Closed-walk bounds for the Kitaev model on a partly bond-decorated hyperhoneycomb lattice, K = (2, 3)

Spins 1/2, with their three Pauli matrices Γ, sit on the infinite hyperhoneycomb lattice with an extra site on each bond of one kind. Its 3D cell has six sites (A1 to A4, B1, B2), and A2(0,1,0) is A2 shifted by (0,1,0) cells. Each cell's eight bonds form two symmetry classes:
class 1, K₁ = 2: A1–B1, A2–B2, A3–B1, A4–B2 (making three-site paths)
class 2, K₂ = 3: A1–A2, A1–A2(0,1,0), A3–A4(0,0,1), A3–A4(−1,0,1) (original bonds, making chains)
A site uses a different Γ for each of its bonds in H = Σ K ΓᵢΓⱼ. Bound the ground-state energy per site, e, without assuming a flux sector.

Bounds are rounded outwards (lower ones down, upper ones up). Gaps come from the printed bounds.

Kitaev's mapping turns H into free Majorana fermions with conserved bond signs uᵢⱼ = −uⱼᵢ = ±1. For the best signs, e = −⟨|ε|⟩/2, averaged over the eigenvalues ε of Mᵢⱼ = iKuᵢⱼ. Row sums show |ε| ≤ 8. The moments μₙ = ⟨εⁿ⟩ count closed walks, and odd loops cancel against their reverses. Let w₁, w₂, w₃, w₄ be the mean product of iu around these loops, from −1 (π flux) to 1:
w₁: A1–A2–B2–A4–A3(1,0,−1)–A4(1,0,0)–B2(1,0,0)–A2(1,0,0)–A1(1,0,0)–B1(1,0,0)–A3(1,0,0)–A4(0,0,1)–A3–B1, four 14-site loops a cell
w₂: A1–A2–B2–A4–A3(1,0,−1)–A4(1,0,0)–B2(1,0,0)–A2(1,0,0)–A1(1,0,0)–A2(1,1,0)–B2(1,1,0)–A4(1,1,0)–A3(1,1,−1)–A4(0,1,0)–B2(0,1,0)–A2(0,1,0), two 16-site loops a cell
w₃: A1–A2–B2–A4–A3(1,0,−1)–A4(1,0,0)–A3(2,0,−1)–A4(2,0,0)–B2(2,0,0)–A2(2,0,0)–A1(2,0,0)–B1(2,0,0)–A3(2,0,0)–A4(1,0,1)–A3(1,0,0)–A4(0,0,1)–A3–B1, four 18-site loops a cell
w₄: A1–A2–B2–A4–A3(1,0,−1)–A4(1,0,0)–B2(1,0,0)–A2(1,0,0)–A1(1,0,0)–A2(1,1,0)–A1(1,1,0)–B1(1,1,0)–A3(1,1,0)–A4(0,1,1)–A3(0,1,0)–B1(0,1,0)–A1(0,1,0)–A2(0,1,0), four 18-site loops a cell
With ΣK² = 22 at A1 and 8 at B1,
  μ₂ = 52/3
  μ₄ = 1676/3
  μ₆ = 62152/3
  μ₈ = 2447372/3
  μ₁₀ = 99739672/3
  μ₁₂ = 4158255800/3
  μ₁₄ = 176225255440/3 + 3483648w₁
  μ₁₆ = 7562130549644/3 + 660897792w₁ + 17915904w₂
  μ₁₈ = 327729353402104/3 + 76084365312w₁ + 3869835264w₂ + 362797056w₃ + 362797056w₄

Cauchy–Schwarz gives e ≥ −√μ₂/2 ≥ −2.0817. An even polynomial that touches t = |ε| from above at 2 and 6 uses more:
  10944 + 3760t² − 92t⁴ + t⁶ − 12288t = (t − 2)²(t − 6)²(76 + 16t + t²) ≥ 0.
Averaging gives 12288⟨|ε|⟩ ≤ 136312/3 for any flux. So e ≥ −17039/9216 > −1.8489.

For a trial sector, take u = 1 along each bond as listed, but −1 on A1–A2(0,1,0) and A3–A4(0,0,1), repeated in every cell. Then w₁ = 1, w₂ = 1, w₃ = 1 and w₄ = 1, and this sector has μ₄ = 1676/3 and μ₆ = 62152/3. Hölder's inequality gives e ≤ −√(μ₂³/μ₄)/2 ≤ −1.5265, and polynomials under |ε| of degree 8, 12, 16, 20 and 32 give −1.6649, −1.7121, −1.7348, −1.7485 and −1.7655. An uncertified band sum is −1.7746.

Any even polynomial above |ε| on [0, 8] bounds e from below once every loop is given its worst flux. A linear program picks one of each degree, and Sturm's theorem checks it. The last two columns describe the uncertified optimum, and like the gap they use the loop relations.
degree | loop types | e ≥ | with loop relations | relative gap to −1.7655 | touches at t | w₁, w₂, w₃, w₄
2 | 0 | −2.0817 | −2.0817 | 18% | 4.2 | –
4 | 0 | −1.9596 | −1.9596 | 11% | 3.4, 8.0 | –
6 | 0 | −1.8459 | −1.8459 | 4.6% | 2.2, 6.2 | –
8 | 0 | −1.8297 | −1.8297 | 3.6% | 2.0, 5.9, 8.0 | –
10 | 0 | −1.8040 | −1.8040 | 2.2% | 1.5, 4.7, 6.5 | –
12 | 0 | −1.7990 | −1.7990 | 1.9% | 1.5, 4.4, 6.4, 8.0 | –
14 | 1 | −1.7900 | −1.7900 | 1.4% | 1.2, 3.7, 5.7, 6.7 | 1
16 | 2 | −1.7879 | −1.7878 | 1.3% | 1.2, 3.5, 5.5, 6.6, 8.0 | 1, 1
18 | 4 | −1.7844 | −1.7840 | 1.0% | 1.1, 3.1, 4.9, 6.2, 6.8 | 1, 1, 1, 1
20 | 6 | −1.7835 | −1.7830 | 0.99% | 1.0, 2.9, 4.7, 6.0, 6.7, 8.0 | 1, 1, 1, 1
Two loops of type 1 merge into one of type 2, whose sign is their product. That relation requires 2w₁ − w₂ ≤ 1. Without the relations, the optimum at degree 16 has w₁ = 1 and w₂ = −1, which makes the left side 3.

The best lower bound is the table's entry for degree 20 with loop relations, from a separate polynomial that isn't printed. So −1.7830 ≤ e ≤ −1.7655. The 0.0175 between the bounds is too wide for this energy argument to fix the sign of w₁, w₂ or w₃. Only w₁, w₂ and w₃ were tested in this way.